Is there a gap in a chain of 2 species with biased exchange?

Each site of an infinite chain has the states |0⟩, |1⟩, and H = Σhᵢ, where hᵢ acts on 2 consecutive sites as P₁ + P₂, with orthogonal projectors on
P₁: |01⟩ − 2|10⟩
P₂: |11⟩
Bound Δ, the infimum of the positive spectrum over all finite defects and domain walls between zero-energy states.

All bounds are rounded outwards (lower ones down, upper ones up). The percentage after “at least” comes from the printed bounds, and is rounded down.

The moves conserve the count N(1). Up to period 3, the repeating pattern on which no term acts is 0.

Upper bounds. H maps a finite defect in such patterns only to other shapes and positions of it, and any positive level among these is at least Δ (z is the Bloch phase per step, tried at ±1). A search of hundreds of defects for low levels gave this example:
- …000 1 000… only hops, in steps of 1. On it 5H = 5 − 2z − 2z⁻¹. At z = 1 this is 1/5.

On 3 sites, h₁+h₂ splits the strings on which it acts into connected classes:
001 010 100: [[1,−2,0], [−2,5,−2], [0,−2,4]]/5, eigenvalues 0, 3/5, 7/5
011 101 110: [[6,−2,0], [−2,5,−2], [0,−2,9]]/5, eigenvalues 3/5, 7/5, 2
111: 2

On 4 sites, h₁+h₂+h₃ has these classes:
0001 0010 0100 1000: [[1,−2,0,0], [−2,5,−2,0], [0,−2,5,−2], [0,0,−2,4]]/5, characteristic polynomial x(x − 1)(25x² − 50x + 17), eigenvalues 0, (5 − 2√2)/5, 1, (5 + 2√2)/5
0011 0101 0110 1001 1010 1100: [[6,−2,0,0,0,0], [−2,6,−2,−2,0,0], [0,−2,10,0,−2,0], [0,−2,0,5,−2,0], [0,0,−2,−2,9,−2], [0,0,0,0,−2,9]]/5, characteristic polynomial (x − 1)(x − 2)(25x² − 50x + 17)(25x² − 100x + 92), eigenvalues (5 − 2√2)/5, 1, (10 − 2√2)/5, (5 + 2√2)/5, …
0111 1011 1101 1110: [[11,−2,0,0], [−2,10,−2,0], [0,−2,10,−2], [0,0,−2,14]]/5, characteristic polynomial (x − 2)(x − 3)(25x² − 100x + 92), eigenvalues (10 − 2√2)/5, 2, (10 + 2√2)/5, 3
1111: 3

Lower bounds. Let εₘ be the least nonzero level of m consecutive terms with open ends. Terms more than 1 apart commute, so their products are ≥ 0, and ‖h‖ ≤ 1. Squaring the block and adding its translates, as Knabe did, then gives Δ ≥ (mεₘ − 1)/(m − 1). A semidefinite program also finds a γ for which H² − γH splits into positive m-term pieces and positive distant products, so Δ ≥ γ.
m | largest matrix | εₘ ≥ | in the class of | Knabe | unknowns in the program | γ | seconds
2 | 3 | 3/5 | 001 | 1/5 | 2 | 0.200000 | 0.01
3 | 6 | 0.4343 | 0001 | 0.151 | – | not run | <0.01
4 | 10 | 0.3527 | 00001 | 0.136 | – | not run | <0.01
5 | 20 | 0.3071 | 000001 | 0.133 | – | not run | <0.01
6 | 35 | 0.2792 | 0000001 | 0.135 | – | not run | <0.01
7 | 70 | 0.2608 | 00000001 | 0.1376 | – | not run | 0.01
8 | 126 | 0.2482 | 000000001 | 0.1408 | – | not run | 0.03
9 | 252 | 0.2391 | 0000000001 | 0.143 | – | not run | 0.08

A short certificate, checked exactly, is M = {h₁,h₂} + ΣᵢΣ_P aᵢ(P) Pᵢ ≥ 0, where h = ΣP:
projector | a₁, a₂ | 1 − Σa
P₁ | 2/5, 2/5 | 1/5
P₂ | 0, 4/5 | 1/5
The anticommutators have total weight 1 at distance 1, as in H², and farther terms commute and have products ≥ 0. So the translates of M add up to at most H² − (1/5)H, and Δ ≥ 1/5. On each class of connected states on which a term acts, M is
001 010 100: [[2,−6,4], [−6,18,−12], [4,−12,8]]/25, eigenvalues 0 (×2), 28/25
011 101 110: [[32,−16,4], [−16,18,−22], [4,−22,48]]/25, characteristic polynomial 625x³ − 2450x² + 2220x − 96, eigenvalues 0.0455, 1.32, 2.55
111: 14/5

The certificate meets the defect's level, so Δ = 1/5 exactly. The level ε₉ exceeds Δ by at least 19%.